Enclosing the natural occupation numbers of HAlF⁻

HAlF⁻ lies in the yz plane, with z pointing from Al to F and H on the +y side. It has Al–H = 1.74 Å, Al–F = 1.74 Å and ∠HAlF = 99°. Ĥ is the Coulomb Hamiltonian of 12 electrons (12 more are frozen) in 9 orbitals: 6a′² 7a′² 8a′² 2a″² 9a′² 10a′² of Hartree–Fock (RHF) in aug-cc-pVDZ, and the 3 virtual combinations closest to the STO-3G space. Its rounded integrals define a finite-basis problem, not the continuum one. Energies are in mEh, with totals counted from E(RHF) = −342.000 Eh. The Fock levels are 6a′ −1317 (94% on F), 7a′ −454 (84% on F), 8a′ −405 (96% on F), 2a″ −398 (97% on F), 9a′ −251 (57% on H), 10a′ −53, 3a″ 416 (97% on Al), 11a′ 631 (85% on Al) and 12a′ 666 (73% on Al). Percentages are uncertified weights of orbitals on atoms and, below, of vectors in excitations i → a of the RHF determinant (only the largest are listed).

ψ is the lowest of 1316 ¹A′ states (in Cs), and n₁ ≥ … ≥ n₉ are the eigenvalues of its spin-summed one-electron density matrix. Given sharp floors L under its energy and β under the next level, bound them from the energies E and occupations of trial states φ: the normalized Møller–Plesset wavefunctions through a given order. Bounds are rounded outwards. Widths are taken from the printed bounds; other table entries, intermediate steps and diagnostics use unrounded values.

As an exception, sums of occupations come from their rounded bounds. The margin (±) from Weyl's inequality is rounded up.

The second ¹A′ level (77% 10a′ → 11a′), rounded down, is β = 418. A verified Cholesky factorization of Ĥ − β plus a rank-one term proves that only ψ lies below it (this step needs the whole matrix, and is not timed below). A converged Temple bound gives L ≈ −24.9401. By Eckart, the angle between φ and ψ has sin²θ ≤ (E − L)/(β − L). Half of any orbital's occupation is a probability, sin²α, and no measurement separates two states by more than their angle, so α moves by at most θ. By min–max this holds for each n_k.

Order 2 lies 0.47805 above L, so θ ≤ arcsin √(0.47805/442.940) ≈ 0.03286. Its n₇ = 0.0151 has α = 0.0871, so ψ's lies between 2 sin²(0.0871 − θ) and 2 sin²(0.0871 + θ), in [0.005, 0.029]. Its n₆ = 1.9826 has α = 1.4775, so ψ's lies between 2 sin²(1.4775 − θ) and 2 sin²(1.4775 + θ), in [1.968, 1.993]. Weyl's inequality with the trace distance gives only n₇ = 0.0151 ± 0.0658, which does not even prove it positive. The last column divides by the uncertified true n₇ = 0.0208.
φ | dimension | ms to find φ | E − L | θ ≤ | true θ (uncertified) | n₆ of φ | of ψ | n₇ of φ | of ψ | width/n₇
RHF | 1 | <0.1 | 24.9 | 0.240 | 0.15 | 2 | [1.887, 2] | 0 | [0, 0.113] | 5.4
order 1 | 106 | 6 | 2.95 | 0.0817 | 0.058 | 1.9902 | [1.954, 2] | 0.0087 | [0, 0.044] | 2.1
order 2 | 891 | 11 | 0.478 | 0.0329 | 0.022 | 1.9826 | [1.968, 1.993] | 0.0151 | [0.005, 0.029] | 1.2
order 3 | 1316 | 15 | 0.111 | 0.0159 | 0.0093 | 1.9793 | [1.972, 1.986] | 0.0187 | [0.013, 0.026] | 0.62
order 4 | 1316 | 20 | 0.0478 | 0.0104 | 0.0042 | 1.9779 | [1.9733, 1.9821] | 0.0199 | [0.0160, 0.0243] | 0.40
order 6 | 1316 | 29 | 0.0380 | 0.00926 | 0.0023 | 1.9773 | [1.9731, 1.9811] | 0.0207 | [0.0171, 0.0247] | 0.37
order 8 | 1316 | 43 | 0.0575 | 0.0114 | 0.0026 | 1.9772 | [1.9720, 1.9818] | 0.0208 | [0.0164, 0.0257] | 0.45

With order 6's θ ≤ 0.00926:
occupation | φ's natural orbital | in φ | α | in ψ
n₁ | 86% 6a′ | 2.0000 | 1.5661 | [1.99961, 2]
n₂ | 99% 8a′ | 1.9991 | 1.5494 | [1.9981, 1.9998]
n₃ | 100% 2a″ | 1.9973 | 1.5342 | [1.9957, 1.9986]
n₄ | 82% 7a′ | 1.9936 | 1.5141 | [1.9913, 1.9956]
n₅ | 67% 9a′ | 1.9879 | 1.4930 | [1.9848, 1.9907]
n₆ | 68% 10a′ | 1.9773 | 1.4640 | [1.9731, 1.9811]
n₇ | 100% 3a″ | 0.0207 | 0.1019 | [0.0171, 0.0247]
n₈ | 76% 12a′ | 0.0145 | 0.0852 | [0.0115, 0.0178]
n₉ | 76% 11a′ | 0.0097 | 0.0697 | [0.0072, 0.0125]

The weak occupations, from n₇ on, add up to [0.035, 0.055], while 12 less the others gives [0.034, 0.058]. No occupation is proved to lie between 0.02 and 1.98, a common rule for choosing active orbitals, and n₆ and n₇ remain undecided. Lowering L by 0.1 would widen n₇ to [0.014, 0.029], by 1 to [0.005, 0.045] and by 10 to [0, 0.124].

Varying Al–F, with new orbitals, order 6 gives:
Al–F | E − L | β − L | θ ≤ | n₆ of φ | of ψ | n₇ of φ | of ψ
1.50 Å | 0.0124 | 492 | 0.00502 | 1.9817 (10a′) | [1.9797, 1.9836] | 0.0179 (3a″) | [0.0160, 0.0198]
1.74 Å | 0.0380 | 443 | 0.00926 | 1.9773 (10a′) | [1.9731, 1.9811] | 0.0207 (3a″) | [0.0171, 0.0247]
2.00 Å | 0.0678 | 366 | 0.0137 | 1.9718 (10a′) | [1.964, 1.978] | 0.0236 (3a″) | [0.018, 0.030]
2.30 Å | 0.0802 | 304 | 0.0163 | 1.9648 (10a′) | [1.955, 1.973] | 0.0264 (3a″) | [0.019, 0.035]
2.80 Å | 0.0429 | 251 | 0.0131 | 1.9536 (10a′) | [1.945, 1.962] | 0.0292 (3a″) | [0.023, 0.036]